Five strictly correlated electrons in a row of three Gaussian dots

On a continuous line, the density ρ is a sum of normalized peaks, with weights 1 for exp(−0.5x²), 1 for exp(−0.25(x − 3)²) and 3 for exp(−(x − 6)²). Pairs at distance d repel with w = 1/(d + 1). V is the least mean repulsion of any plan, a joint distribution of the five positions with density ρ.

Bounds on the repulsion are rounded outwards (lower ones down, upper ones up), but the terms of a sum to the nearest. Gaps come from the printed numbers.

Let N(x) be the mean number to the left of x. For falling, convex w, Seidl's plan is optimal (Colombo, De Pascale and Di Marino): draw t uniformly from (0, 1), and put the electrons where N(x) = t, t + 1, t + 2, t + 3 and t + 4. It keeps the count in every interval as steady as whole numbers allow. Here the electrons' territories meet at x = 1.24, 4.73, 5.71 and 6.31.

To bound its energy, cut t into K equal slices. Since w is convex, a pair's mean repulsion in a slice is at least w at its mean distance (Jensen), and at most the chord of w there, drawn across all distances that the positions' ranges allow (w at the least, if they are unbounded). For K = 5, with the chords from unrounded positions:
t | ranges of the positions | mean positions | repulsion ≥ | ≤
0 to 0.2 | −∞ to −0.85, 1.24 to 1.94, 4.73 to 5.06, 5.71 to 5.83, 6.31 to 6.45 | −1.407, 1.582, 4.909, 5.774, 6.377 | 0.2507 + 0.1367 + 0.1222 + 0.1138 + 0.2311 + 0.1926 + 0.1726 + 0.5362 + 0.4052 + 0.6238 ≥ 2.784 | 2.912
0.2 to 0.4 | −0.85 to −0.28, 1.94 to 2.66, 5.06 to 5.27, 5.83 to 5.95, 6.45 to 6.60 | −0.550, 2.300, 5.169, 5.893, 6.521 | 0.2597 + 0.1488 + 0.1344 + 0.1239 + 0.2585 + 0.2177 + 0.1915 + 0.5800 + 0.4252 + 0.6143 ≥ 2.954 | 2.983
0.4 to 0.6 | −0.28 to 0.19, 2.66 to 3.36, 5.27 to 5.44, 5.95 to 6.07, 6.60 to 6.79 | −0.041, 3.006, 5.358, 6.010, 6.690 | 0.2471 + 0.1563 + 0.1418 + 0.1293 + 0.2983 + 0.2498 + 0.2135 + 0.6053 + 0.4288 + 0.5952 ≥ 3.065 | 3.094
0.6 to 0.8 | 0.19 to 0.67, 3.36 to 4.13, 5.44 to 5.58, 6.07 to 6.19, 6.79 to 7.07 | 0.4296, 3.7377, 5.5132, 6.1270, 6.9157 | 0.2321 + 0.1644 + 0.1493 + 0.1336 + 0.3603 + 0.2950 + 0.2393 + 0.6197 + 0.4162 + 0.5591 ≥ 3.169 | 3.209
0.8 to 1 | 0.67 to 1.24, 4.13 to 4.73, 5.58 to 5.71, 6.19 to 6.31, 7.07 to ∞ | 0.948, 4.464, 5.649, 6.248, 7.376 | 0.2214 + 0.1754 + 0.1587 + 0.1346 + 0.4577 + 0.3592 + 0.2556 + 0.6254 + 0.3667 + 0.4699 ≥ 3.224 | 3.468

Averaging over the slices, with the last upper bound standing for V in gap/V:
K | V ≥ | V ≤ | gap/V | time
1 | 2.99 | 5.24 | 74% | 0.01 s
2 | 3.02 | 3.51 | 16% | 0.02 s
5 | 3.0392 | 3.1332 | 3.1% | 0.04 s
20 | 3.0432 | 3.0533 | 0.33% | 0.2 s
100 | 3.04370 | 3.04478 | 0.035% | 0.7 s
500 | 3.043757 | 3.043901 | 0.0047% | 4 s

The dual certificate is the Kantorovich potential u, whose slope at x is the leftward force from the other electrons when one is at x. With u(−∞) = 0, uncertified and from unrounded positions:
x | ρ | N(x) | the others | u′ | u
−2 | 0.055 | 0.023 | 1.3, 4.8, 5.7, 6.3 | 0.09 | 0.59
−1 | 0.25 | 0.161 | 1.8, 5.0, 5.8, 6.4 | 0.12 | 0.70
0 | 0.43 | 0.517 | 3.1, 5.4, 6.0, 6.7 | 0.12 | 0.82
1 | 0.35 | 0.920 | 4.5, 5.7, 6.3, 7.4 | 0.12 | 0.94
2 | 0.27 | 1.217 | −0.8, 5.1, 5.8, 6.5 | 0.07 | 1.01
3 | 0.29 | 1.499 | 0.0, 5.4, 6.0, 6.7 | 0.14 | 1.11
4 | 0.25 | 1.767 | 0.6, 5.6, 6.2, 7.0 | 0.26 | 1.30
5 | 0.73 | 2.157 | −1.0, 1.8, 5.8, 6.4 | 0.40 | 1.65
6 | 1.7 | 3.483 | −0.1, 2.9, 5.3, 6.7 | −0.09 | 1.93
7 | 0.63 | 4.762 | 0.6, 4.0, 5.6, 6.2 | −0.54 | 1.46

Moving the peaks, with their shapes fixed (K = 200):
centres | V ≥ | V ≤
0, 1.5, 3 | 3.86496 | 3.86567
0, 2.25, 4.5 | 3.38767 | 3.38819
0, 4.5, 9 | 2.60489 | 2.60529
0, 6, 12 | 2.35948 | 2.35989